Josephson-coupled rotors on a graph of five sites and six bonds

Each site has an angle θᵢ of period 2π, with Lᵢ = −i∂/∂θᵢ and θᵢⱼ = θᵢ − θⱼ. Enclose the lowest eigenvalue E₀ of
  (a) H = L₁² + L₂² + L₃² + L₄² + L₅² − 6 cos θ₁₂ − 60 cos θ₁₃ − 6 cos θ₂₃ − 6 cos θ₂₄ − 60 cos θ₃₄ − 6 cos θ₃₅
  (b) H = L₁² + 2L₂² + L₃² + L₄² + L₅² − 30 cos θ₁₂ − 60 cos θ₁₃ − 60 cos θ₂₃ − 30 cos θ₂₄ − 60 cos θ₃₄ − 60 cos θ₃₅
  (c) H = 2L₁² + L₂² + 2L₃² + 2L₄² + 2L₅² − 30 cos θ₁₂ − 8 cos θ₁₃ − 8 cos θ₂₃ − 30 cos θ₂₄ − 8 cos θ₃₄ − 30 cos θ₃₅
  (d) H = 3L₁² + 3L₂² + L₃² + 3L₄² + 3L₅² − 30 cos θ₁₂ − 6 cos θ₁₃ − 30 cos θ₂₃ − 30 cos θ₂₄ − 6 cos θ₃₄ − 30 cos θ₃₅

Bounds are rounded outwards (lower ones down, upper ones up). Percentages come from the rounded numbers as printed.

(a) For positive ψ, the least value of Hψ/ψ is a lower bound (Barta). Take ln ψ = (1/2) cos θ₁₂ + (5/2) cos θ₁₃ + (1/2) cos θ₂₃ + (1/2) cos θ₂₄ + 3 cos θ₃₄ + (1/2) cos θ₃₅. With aᵢⱼ for its coefficients and sᵢ = Σⱼ aᵢⱼ, Lᵢ²ψ/ψ = Σⱼ aᵢⱼ cos θᵢⱼ − (Σⱼ aᵢⱼ sin θᵢⱼ)², and by Cauchy–Schwarz the square is at most sᵢΣⱼ aᵢⱼ sin²θᵢⱼ. The sites have s = 3, 3/2, 13/2, 7/2, 1/2. For H = Σ CᵢLᵢ² − Σ Jᵢⱼ cos θᵢⱼ, a bond with cosine c then contributes at least −aᵢⱼ(Cᵢsᵢ + Cⱼsⱼ)(1 − c²) − [Jᵢⱼ − aᵢⱼ(Cᵢ + Cⱼ)]c:
  1–2: −(9/4)(1 − c²) − 5c ≥ −5, at c = 1
  1–3: −(95/4)(1 − c²) − 55c ≥ −55, at c = 1
  2–3: −4(1 − c²) − 5c ≥ −89/16, at c = 5/8
  2–4: −(5/2)(1 − c²) − 5c ≥ −5, at c = 1
  3–4: −30(1 − c²) − 54c ≥ −543/10, at c = 9/10
  3–5: −(7/2)(1 − c²) − 5c ≥ −37/7, at c = 5/7
Adding the minima, E₀ ≥ −130.1483.

For an upper bound, take cos⁸(θ₁₂/2) cos¹⁶(θ₁₃/2) cos¹⁶(θ₃₄/2) cos⁴(θ₃₅/2). These bonds form a tree, so their angles are independent. A power n has ⟨cos θ⟩ = n/(n + 1), and adds n²/(8n − 4) to ⟨L²⟩ at each end. A bond outside the tree has the product of these means along its path, as the sines average to 0. So ⟨H⟩ = 2·(16/15) + 2·(64/31) + 2·(64/31) + 2·(4/7) − 6·(8/9) − 60·(16/17) − 6·(8/9)·(16/17) − 6·(8/9)·(16/17)·(16/17) − 60·(16/17) − 6·(4/5) ≤ −121.2841.

Hence −130.1483 ≤ E₀ ≤ −121.2841, a gap of 39% of the trial energy's height above the classical minimum (144 − 121.2841 = 22.7159).

(b) Take ln ψ = cos θ₁₂ + (5/2) cos θ₁₃ + (3/2) cos θ₂₃ + cos θ₂₄ + (5/2) cos θ₃₄ + (5/2) cos θ₃₅. The sites have s = 7/2, 7/2, 9, 7/2, 5/2. The bonds give
  1–2, 2–4: −(21/2)(1 − c²) − 27c ≥ −27, at c = 1
  1–3, 3–4: −(125/4)(1 − c²) − 55c ≥ −1109/20, at c = 22/25
  2–3: −24(1 − c²) − (111/2)c ≥ −111/2, at c = 1
  3–5: −(115/4)(1 − c²) − 55c ≥ −5065/92, at c = 22/23
Adding the minima, E₀ ≥ −275.4544.

For an upper bound, take cos¹⁸(θ₁₃/2) cos¹⁶(θ₂₃/2) cos¹⁸(θ₃₄/2) cos¹⁴(θ₃₅/2). So ⟨H⟩ = 2·(81/35) + 3·(64/31) + 2·(81/35) + 2·(49/27) − 30·(18/19)·(16/17) − 60·(18/19) − 60·(16/17) − 30·(16/17)·(18/19) − 60·(18/19) − 60·(14/15) ≤ −260.5729.

Hence −275.4544 ≤ E₀ ≤ −260.5729, a gap of 38% of the trial energy's height above the classical minimum (300 − 260.5729 = 39.4271).

(c) Take ln ψ = (3/2) cos θ₁₂ + (1/2) cos θ₁₃ + (1/2) cos θ₂₃ + (3/2) cos θ₂₄ + (1/2) cos θ₃₄ + (3/2) cos θ₃₅. The sites have s = 2, 7/2, 3, 2, 3/2. The bonds give
  1–2, 2–4: −(45/4)(1 − c²) − (51/2)c ≥ −51/2, at c = 1
  1–3, 3–4: −5(1 − c²) − 6c ≥ −34/5, at c = 3/5
  2–3: −(19/4)(1 − c²) − (13/2)c ≥ −265/38, at c = 13/19
  3–5: −(27/2)(1 − c²) − 24c ≥ −145/6, at c = 8/9
Adding the minima, E₀ ≥ −95.7404.

For an upper bound, take cos¹⁰(θ₁₂/2) cos⁶(θ₁₃/2) cos⁸(θ₂₄/2) cos⁶(θ₃₅/2). So ⟨H⟩ = 3·(25/19) + 4·(9/11) + 3·(16/15) + 4·(9/11) − 30·(10/11) − 8·(6/7) − 8·(10/11)·(6/7) − 30·(8/9) − 8·(6/7)·(10/11)·(8/9) − 30·(6/7) ≤ −84.5928.

Hence −95.7404 ≤ E₀ ≤ −84.5928, a gap of 38% of the trial energy's height above the classical minimum (114 − 84.5928 = 29.4072).

(d) Take ln ψ = cos θ₁₂ + (1/2) cos θ₁₃ + cos θ₂₃ + cos θ₂₄ + (1/2) cos θ₃₄ + (3/2) cos θ₃₅. The sites have s = 3/2, 3, 7/2, 3/2, 3/2. The bonds give
  1–2, 2–4: −(27/2)(1 − c²) − 24c ≥ −145/6, at c = 8/9
  1–3, 3–4: −4(1 − c²) − 4c ≥ −5, at c = 1/2
  2–3: −(25/2)(1 − c²) − 26c ≥ −26, at c = 1
  3–5: −12(1 − c²) − 24c ≥ −24, at c = 1
Adding the minima, E₀ ≥ −325/3 ≥ −108.3334.

For an upper bound, take cos⁶(θ₁₂/2) cos⁸(θ₂₃/2) cos⁶(θ₂₄/2) cos⁶(θ₃₅/2). So ⟨H⟩ = 6·(9/11) + 4·(16/15) + 6·(9/11) + 4·(9/11) − 30·(6/7) − 6·(6/7)·(8/9) − 30·(8/9) − 30·(6/7) − 6·(8/9)·(6/7) − 30·(6/7) ≤ −95.5948.

Hence −108.3334 ≤ E₀ ≤ −95.5948, a gap of 35% of the trial energy's height above the classical minimum (132 − 95.5948 = 36.4052).